Closing an energy window from both sides: 6 electrons in 8 orbitals of VCH₂⁻ with its V–C bond stretched to 2.65 Å

VCH₂⁻, with its V–C bond stretched from 1.88 to 2.65 Å. It lies in the yz plane. Bond lengths in Å: C–H4 1.09. We keep 6 electrons in 8 atom-centred combinations of ROHF/def2-SVP orbitals of the triplet, and freeze the other 26. They are 1 = sp(C→H4), 2 = s(H4), 3 = dxz(V), 4 = px(C), 5 = dxy(V), 6 = dyz(V), 7 = dx²−y²(V), 8 = dz²(V).

H = Σ h_pq E_pq + ½ Σ (pq|rs)(E_pq E_rs − δ_qr E_ps), where E_pq = a_p†a_q + b_p†b_q, and a and b annihilate up and down electrons. Our bounds are for this finite model, defined by these rounded integrals, with h_pq = h_qp, (pq|rs) = (qp|rs) = (rs|pq) and all others zero. All energies are in millihartree.
h11 = −1735, h22 = −1468, h33 = −2093, h44 = −1562, h55 = −2192, h66 = −2196, h77 = −2138, h88 = −2142, h12 = −429, h17 = 5, h18 = 19, h26 = −1, h27 = 1, h28 = 6, h34 = −29, h35 = −1, h67 = 1, h68 = −1
(11|11) = 802, (11|22) = 498, (11|33) = 199, (11|44) = 580, (11|55) = 184, (11|66) = 189, (11|77) = 184, (11|88) = 201, (22|22) = 793, (22|33) = 160, (22|44) = 366, (22|55) = 151, (22|66) = 154, (22|77) = 151, (22|88) = 159, (33|33) = 635, (33|44) = 209, (33|55) = 629, (33|66) = 629, (33|77) = 606, (33|88) = 626, (44|44) = 562, (44|55) = 192, (44|66) = 197, (44|77) = 192, (44|88) = 208, (55|55) = 733, (55|66) = 676, (55|77) = 677, (55|88) = 644, (66|66) = 733, (66|77) = 657, (66|88) = 665, (77|77) = 684, (77|88) = 623, (88|88) = 683
(12|12) = 16, (13|13) = 1, (14|14) = 60, (18|18) = 2, (24|24) = 5, (34|34) = 3, (35|35) = 26, (36|36) = 25, (37|37) = 26, (38|38) = 16, (48|48) = 2, (56|56) = 28, (57|57) = 15, (58|58) = 30, (67|67) = 25, (68|68) = 21, (78|78) = 29
(11|12) = 7, (11|16) = 1, (11|17) = −1, (11|34) = 23, (11|78) = 3, (22|12) = 26, (22|16) = 1, (22|27) = 1, (22|28) = 6, (22|34) = 6, (22|35) = 1, (22|67) = −1, (22|68) = 1, (22|78) = 1, (33|12) = −3, (33|16) = −5, (33|17) = −1, (33|18) = −2, (33|26) = 1, (33|28) = −5, (33|34) = 15, (33|78) = −11, (44|12) = −9, (44|16) = 2, (44|28) = −1, (44|34) = 17, (44|78) = 2, (55|12) = −3, (55|16) = −6, (55|17) = −1, (55|18) = −2, (55|26) = 1, (55|28) = −5, (55|34) = 15, (55|78) = −5, (66|12) = −3, (66|16) = −7, (66|17) = −1, (66|18) = −2, (66|26) = 1, (66|28) = −5, (66|34) = 15, (66|78) = 15, (77|12) = −3, (77|16) = −6, (77|17) = −1, (77|18) = −2, (77|26) = 1, (77|28) = −5, (77|34) = 14, (77|78) = −1, (88|12) = −4, (88|16) = −6, (88|17) = −1, (88|18) = −2, (88|26) = 1, (88|28) = −6, (88|34) = 16
(12|18) = −1, (12|28) = 1, (12|34) = −1, (13|14) = 5, (14|23) = −1, (14|24) = 4, (14|37) = −1, (14|38) = −1, (14|48) = −4, (35|45) = 1, (35|67) = −11, (35|68) = 9, (36|46) = 1, (36|57) = −2, (36|58) = −13, (37|38) = 5, (37|47) = 1, (37|56) = 13, (38|48) = 1, (38|56) = 5, (46|58) = −1, (47|56) = 1, (57|58) = 2, (67|68) = −8

We want a narrow window on the energy E of the lowest triplet. Is the lower bound or the trial state more at fault? The variational 2-RDM (two-electron reduced density matrix) lower bound, or bootstrap, is a semidefinite program. Its unknowns are the one- and two-body moments (expectation values), and it minimizes ⟨H⟩ under conditions that the true state meets. The moments that it finds, the minimizer, need not be those of any state. They can be taken real, and averaged over spin rotations and the changes of orbitals' signs that leave H unchanged. For an open shell, averaging over rotations makes the program smaller but the bound weaker. We start with the sum rules ⟨N⟩ = 6, ⟨E_pq N⟩ = 6⟨E_pq⟩ and ⟨S²⟩ = 2, and with ⟨O†O⟩ ≥ 0 for every O that removes two electrons (the P condition), adds two (Q) or moves one (G). At each step we try further conditions, going on to larger ones, up to a limit, if none gains much. We shortlist them by their results, and from that list keep the cheapest that gains at least half as much as the best. We then try some larger trial states, and take the smallest that would gain more than that condition did. As if full CI were out of reach, we allow at most 1285 coefficients.

For orbital 1, say, α1 = a1†a1, β1 = b1†b1, α1′ = 1 − α1, n1 = E11, q1 = n1 − 1, S1 is its spin, and s1 projects on single occupation. A configuration lists the number of electrons in each orbital. The upper bound comes from a cheap configuration-interaction (CI) trial state, here CI with a fixed number of electrons in each group of orbitals (2 in {1,2}, 1 in {3,8}, 1 in {4}, 1 in {5,7}, 1 in {6}), at −7058.693. Its main configurations, with their weights rounded down, are 11011101 58.6%, 02011101 21.1%, 20011101 20.2%. We pair the orbitals whose charges are most anticorrelated in the minimizer, and later add configurations in order of their gains in perturbation theory. Numbers are computed in floating point unless they are called proved. Proved bounds are rounded outwards. Unproved energies and gains can be off by 1 in their last digit, as we round them so that they add up. Working uses the printed numbers, an expectation value given without working uses the unrounded moments, and a 0 may be a small number rounded.

Step 1. P, Q and G give −7106.418, which leaves a gap of 47.725. We show a few of the moments, rounded, in units of 10⁻⁴. We mostly pick ones that differ a lot from the trial state's, or that a test below depends on.
moment | meaning | trial state | minimizer
q4 | excess electrons in px(C) | 0 | −1497
q5 | excess electrons in dxy(V) | 0 | −2177
s7 | dx²−y²(V) singly occupied | 0 | 6113
s8 | dz²(V) singly occupied | 10000 | 4200
q1q4 | excess electrons in sp(C→H4) times excess electrons in px(C) | 0 | −416
E43 | an electron from dxz(V) to px(C) | 0 | −2824
E87 | an electron from dx²−y²(V) to dz²(V) | 0 | −1333
Against the trial state, the minimizer changes the terms of H that move no electrons by −12.05. Among the others, it saves most on moving an electron from dxz(V) to px(C) (−24.28), then an electron from dx²−y²(V) to dz²(V) (−10.91), then two electrons from dxy(V) and dyz(V) to dxz(V) and dz²(V) (−9.15).

Erdahl's T1 condition is ⟨O†O + OO†⟩ ≥ 0 for any sum O of products of three annihilators. The three-body terms cancel. T2 is like T1, but for products of a creator followed by two annihilators. The negative eigenvalues of the whole T1 matrix, over spin orbitals, add up to −2488 in those units, with most weight on products of the orbitals 124 (26%), 125 (10%), 126 (7%) and 144 (7%). Those of T2 add up to −32035, led by 4†46 (5%), 4†45 (4%), 4†47 (4%) and 4†34 (3%).

To find the numbered tests, we scan thousands of simple inequalities at the minimizer, and pick a few that it breaks, favouring short ones with a large estimated gain.

(1) An odd number of electrons in sp(C→H4) and s(H4) leaves a net spin. With Y = q1 + q2 + 2 q4 + 1 and T = S1 + S2, Y + 2Tz is odd, so its square is at least 1, and averaging over rotations gives 3Y² + 4T² ≥ 3.
⟨Y²⟩ = ⟨7 + 2 q1 + 2 q2 + 4 q4 − s1 − s2 − 4 s4 + 2 q1q2 + 4 q1q4 + 4 q2q4⟩ = 70000 + 2(144) + 2(−325) + 4(−1497) − 5973 − 6032 − 4(8452) + 2(−3848) + 4(−416) + 4(−66) = 8213
⟨T²⟩ = ⟨¾ s1 + ¾ s2 + 2 S1·S2⟩ = ¾(5973) + ¾(6032) + 2(−4473) ≈ 58
⟨3Y² + 4T² − 3⟩ = 3(8213) + 4(58) − 30000 = −5129, which is impossible. The trial state gives 176.

(2) X = −q5 − q7, or 2 less the electrons in dxy(V) and dx²−y²(V), takes integer values, so X² ≥ X.
⟨X⟩ = ⟨−q5 − q7⟩ = −(−2177) − (−3881) = 6058
⟨X²⟩ = ⟨2 − s5 − s7 + 2 q5q7⟩ = 20000 − 7823 − 6113 + 2(−1006) = 4052
⟨½X(X − 1)⟩ = ½(4052) − ½(6058) = −1003, which is impossible. The trial state gives 0.

Braces limit O to some orbitals. Three sets in braces give the orbitals for each of O's three factors. Doublet or quartet limits O to that spin. We can ask that a few orbitals have a positive reduced density matrix, with only the electron numbers and spins that the other orbitals can complete. Its higher moments are new unknowns, shared with any other condition on those orbitals. Three-positivity is ⟨O†O⟩ ≥ 0 for every O with terms of degree one and three, with the three-body moments as new unknowns.
A condition's cost is its number of Lagrange multipliers: one for an equation or inequality, and r(r + 1)/2 for each spin block with r rows, which makes 6304 for P, Q and G. Its least eigenvalue is that of its matrix at the current minimizer, in the moments' units, with a row for each distinct product of operators. Its gain is the rise in the bound when we add it and solve again. A density matrix has a row for each allowed state. Higher moments are chosen to make the least eigenvalue as large as possible, even where kept conditions share them.
To search for good orbitals for a type of condition, we estimate the gains of many choices, solve with up to three of the most promising, and list the best. Other candidates may just take the orbitals of a numbered test. In all we solve with 10 conditions, and list 7.
condition | cost | least eigenvalue | gain
density matrix of {5,7} | 15 | −125 | 4.135
density matrix of {1,2,4} | 104 | −11 | 7.154
(1) for every choice of orbitals | 168 | – | 3.593
quartet T2 on {1,3,4,7,8}†{1,3,4}{2,3,4} | 465 | −110 | 1.221
doublet T2 on {6,7,8}†{3,5}{6,7,8} | 666 | −358 | 1.098
T1 on {1,2,3,4,8} | 875 | −177 | 7.912
three-positivity on {1,2,3} | 1094 | −49 | 0.880
We keep the density matrix of {5,7}, and the gap falls to 43.590.

We can also lower the upper bound. The trial state has 60 coefficients, one for each spin-adapted configuration, and we try some with more.
trial state | coefficients | fall in energy
the same CI with 11101101, 20101101 and 11011110 added | 81 | 4.536
CISD (up to two electrons moved from 11011101) | 882 | 26.326
multireference CISD (up to two electrons moved from 11011101 or 02011101) | 936 | 26.829
multireference CISD (up to two electrons moved from 11011101, 02011101 or 20011101) | 990 | 29.916
We move to the same CI with 11101101, 20101101 and 11011110 added, at −7063.229, and the gap falls to 39.054.

Step 2. The unit is now 10⁻³.
moment | meaning | trial state | minimizer
s7 | dx²−y²(V) singly occupied | 1 | 592
s8 | dz²(V) singly occupied | 999 | 412
q1q4 | excess electrons in sp(C→H4) times excess electrons in px(C) | −4 | −40
S4·S7 | spin correlation of px(C) and dx²−y²(V) | 0 | −287
E43 | an electron from dxz(V) to px(C) | −86 | −290

The negative eigenvalues of T1 add up to −281, led by 124 (22%), 125 (11%), 144 (6%) and 244 (6%). Those of T2 add up to −3194, led by 4†46 (5%), 4†47 (4%), 4†45 (4%) and 3†47 (3%).

(3) While px(C) holds one electron, the other orbitals have spin ½ or 3/2, to make 1 in all. Then S4·S = ½(S² + S4² − (S − S4)²) is 1 or −½. So S4·S ≥ −½ s4.
⟨S4·S⟩ = ⟨¾ s4 + S1·S4 + S2·S4 + S3·S4 + S4·S5 + S4·S6 + S4·S7 + S4·S8⟩ = ¾(853) + 39 + (−45) + (−251) + (−349) + (−333) + (−287) + (−63) ≈ −649
⟨½ s4 + S4·S⟩ = ½(853) + (−649) = −222.5, which is impossible. The trial state gives 2.4.

(4) An odd number of electrons in sp(C→H4), s(H4) and px(C) leaves a net spin. With Y = q1 + q2 + q4 and T = S1 + S2 + S4, Y + 2Tz is odd, so 3Y² + 4T² ≥ 3.
⟨Y²⟩ = ⟨3 − s1 − s2 − s4 + 2 q1q2 + 2 q1q4 + 2 q2q4⟩ = 3000 − 597 − 602 − 853 + 2(−386) + 2(−40) + 2(−6) = 84
⟨T²⟩ = ⟨¾ s1 + ¾ s2 + ¾ s4 + 2 S1·S2 + 2 S1·S4 + 2 S2·S4⟩ = ¾(597) + ¾(602) + ¾(853) + 2(−447) + 2(39) + 2(−45) = 633
⟨3Y² + 4T² − 3⟩ = 3(84) + 4(633) − 3000 = −216, which is impossible. The trial state gives 0.

T2′ extends T2 by letting each of its two squares add its own single annihilators, on any of the same orbitals, to O.
We solve with 12 conditions, and list 9.
condition | cost | least eigenvalue | gain
(4) alone | 1 | – | 2.288
(3) alone | 1 | – | 1.636
(3) for every choice of orbitals | 8 | – | 1.636
(4) for every choice of orbitals | 56 | – | 2.299
quartet T2 on {1,2,3,4,7}†{1,2}{2,4,6,8} | 630 | −11 | 1.274
T1 on {1,2,3,4,8} | 875 | −17 | 7.246
T2′ on {2,3,4,7,8}†{1,2}{2,4} | 1248 | −11 | 2.103
quartet T1 | 1596 | −12 | 3.551
doublet T2 on {1,2,5,6}†{3,4,7}{4,7,8} | 1596 | −54 | 0.496
We keep T1 on {1,2,3,4,8}, and the gap falls to 31.808.

trial state | coefficients | fall in energy
the same CI with 02101101, 20011110, 02011110, 01011102, 01011201, 11110011, 21011100 and 10011201 added | 111 | 21.065
CISD (up to two electrons moved from 11011101) | 882 | 21.790
multireference CISD (up to two electrons moved from 11011101 or 02011101) | 936 | 22.293
CI with at most four singly occupied orbitals | 1260 | −43.931
We move to the same CI with 02101101, 20011110, 02011110, 01011102, 01011201, 11110011, 21011100 and 10011201 added, at −7084.294, and the gap falls to 10.743.

Step 3. The unit is now 10⁻⁴.
moment | meaning | trial state | minimizer
q4 | excess electrons in px(C) | −167 | −687
S2·S8 | spin correlation of s(H4) and dz²(V) | 87 | −117
S3·S4 | spin correlation of dxz(V) and px(C) | 0 | −2239
S4·S8 | spin correlation of px(C) and dz²(V) | −2334 | −35
E43 | an electron from dxz(V) to px(C) | −981 | −2896
Against the trial state, the minimizer changes the terms of H that move no electrons by +5.45. Among the others, it saves most on moving an electron from dxz(V) to px(C) (−16.18), then two electrons from dxy(V) and dyz(V) to dxz(V) and dz²(V) (−7.44), then two electrons from dxz(V) and dyz(V) to dxy(V) and dx²−y²(V) (−5.99).

The negative eigenvalues of T1 add up to −2510, led by 124 (10%), 126 (8%), 123 (7%) and 447 (6%). Those of T2 add up to −29317, led by 4†45 (3%), 4†46 (3%), 6†57 (2%) and 3†34 (2%).

(5) This tests a diagonal element of T2 on sp(C→H4), s(H4) and dz²(V), with u = b8†a1a2, writing (u,v) for ⟨u†v + vu†⟩.
(u,u) = ⟨α1α2β8′ + α1′α2′β8⟩ = ⟨¼ + ¼ q1q2 − ¼ q1q8 − ¼ q2q8 + ⅓ S1·S2 + ⅓ S1·S8 + ⅓ S2·S8⟩ = 2500 + ¼(−4027) − ¼(−11) − ¼(144) + ⅓(−4372) + ⅓(−74) + ⅓(−117) = −61, which is impossible. The trial state gives 5.7.

(6) X = −q1 − q2 − q4, or 3 less the electrons in sp(C→H4), s(H4) and px(C), takes integer values, so X² ≥ X.
⟨X⟩ = ⟨−q1 − q2 − q4⟩ = −38 − (−164) − (−687) = 813
⟨X²⟩ = ⟨3 − s1 − s2 − s4 + 2 q1q2 + 2 q1q4 + 2 q2q4⟩ = 30000 − 5898 − 5926 − 9264 + 2(−4027) + 2(−158) + 2(53) = 648
⟨½X(X − 1)⟩ = ½(648) − ½(813) = −82.5, which is impossible. The trial state gives 0.2.

We solve with 19 conditions, and list 9. From a long list like this one we also drop some at random, but never the best of all.
condition | cost | least eigenvalue | gain
T2 on {8}†{1}{2} | 4 | −61 | 0.034
density matrix of {1,2,4} | 104 | −2.0 | 0.965
(5) for every choice of orbitals | 168 | – | 0.062
density matrix of {1,2,3,4} | 879 | −1.7 | 1.545
three-positivity on {1,2,4} | 1094 | −26 | 0.958
quartet T1 | 1596 | −69 | 0.371
T1 on {1,2,3,4,6,8} | 2695 | −92 | 0.639
three-positivity on {1,2,3,4} | 5732 | −35 | 1.407
T2′ on {3,4,5,6,7}†{4,6}{1,3,4,5,6,7,8} | 10585 | −723 | 1.142
We keep the density matrix of {1,2,4}, and the gap falls to 9.778.

trial state | coefficients | fall in energy
the same CI with 11101110, 20101110 and 01011111 added | 132 | 1.746
the same CI with 11101110, 20101110, 01011111, 02110011, 20110011, 02101110, 00121101 and 01011210 added | 147 | 4.115
multireference CISD (up to two electrons moved from 11011101 or 11011110) | 1092 | 3.488
multireference CISD (up to two electrons moved from 11011101, 11011110 or 02011101) | 1128 | 3.611
We move to the same CI with 11101110, 20101110 and 01011111 added, at −7086.040, and the gap falls to 8.032.

Step 4.
moment | meaning | trial state | minimizer
s8 | dz²(V) singly occupied | 5596 | 4101
S3·S4 | spin correlation of dxz(V) and px(C) | 0 | −2161
S4·S8 | spin correlation of px(C) and dz²(V) | −2167 | −8
E43 | an electron from dxz(V) to px(C) | −1287 | −2872
E35E86 | electrons from dxy(V) to dxz(V) and from dyz(V) to dz²(V) | −38 | −1726

The negative eigenvalues of T1 add up to −2249, led by 123 (9%), 124 (8%), 447 (8%) and 567 (6%). Those of T2 add up to −26801, led by 4†45 (3%), 6†57 (3%), 4†46 (2%) and 3†34 (2%).

(7) While dz²(V) holds one electron, the other orbitals have spin ½ or 3/2, to make 1 in all. Then S8·S = ½(S² + S8² − (S − S8)²) is 1 or −½. So S8·S ≤ s8.
⟨S8·S⟩ = ⟨¾ s8 + S1·S8 + S2·S8 + S3·S8 + S4·S8 + S5·S8 + S6·S8 + S7·S8⟩ = ¾(4101) + (−24) + (−65) + 173 + (−8) + 861 + 707 + 352 ≈ 5072
⟨s8 − S8·S⟩ = 4101 − 5072 = −971, which is impossible. The trial state gives 848. Mixing in 971/1819 ≈ 53% of the trial state would repair it, so alone it can close at most that much of the gap.

We solve with 8 conditions, and list 7.
condition | cost | least eigenvalue | gain
(7) alone | 1 | – | 0.138
(7) for every choice of orbitals | 8 | – | 0.138
density matrix of {1,2,3,4} | 879 | −0.85 | 0.580
quartet T1 | 1596 | −55 | 0.285
three-positivity on {3,4,7,8} | 5732 | −163 | 0.539
quartet T2 on {1,2,3,4,5,6,7,8}†{1,3,4,5,6,7}{2,3,4,5,6,7} | 14196 | −256 | 0.670
all of T1 | 15792 | −196 | 1.113
We keep the density matrix of {1,2,3,4}, and the gap falls to 7.452.

trial state | coefficients | fall in energy
the same CI with 02101110, 02110011 and 20110011 added | 141 | 2.310
the same CI with 02101110, 02110011, 20110011, 01011210, 00121101, 10011111, 10011102 and 10011210 added | 162 | 2.475
multireference CISD (up to two electrons moved from 11011101 or 11011110) | 1092 | 1.742
multireference CISD (up to two electrons moved from 11011101, 11011110 or 02011101) | 1128 | 1.865
We move to the same CI with 02101110, 02110011 and 20110011 added, at −7088.350, and the gap falls to 5.142.

We stop here, at our limit of four steps.

These four additions cost 1873. Leaving out each addition in turn would lose 2.649, 0.426, 0.000 and 0.580. So the density matrix of {1,2,4} could now be dropped. For comparison, with the last trial state, P, Q and G would leave 9.169 with all of T1 at a cost of 15792, or 1.569 with all of T2′ at a cost of 164856.

For the member of the multiplet with Sz = S, which S₊ annihilates, instead of the average over rotations, P, Q and G alone would cost 18200 and leave an energy gap of 9.500.

For the conditions that we kept, the Lagrange multipliers write H as a constant plus terms with nonnegative expectation values (a sum-of-squares certificate, too long to print). Rounding them and the trial state, checking in exact arithmetic and rounding the result outwards proves −7093.493 ≤ E ≤ −7088.349.
Evaluating the certificate in the trial state shows where the remaining gap is, rounded so as to add up: 0.493 in P, 0.008 in Q, 4.274 in G, 0.301 in T1 on {1,2,3,4,8}, 0.002 in the density matrix of {1,2,4} and 0.064 in the density matrix of {1,2,3,4}. The other condition has under 0.001. Full CI, which is affordable here, gives −7088.845, so 0.495 of the gap is the trial state's own error.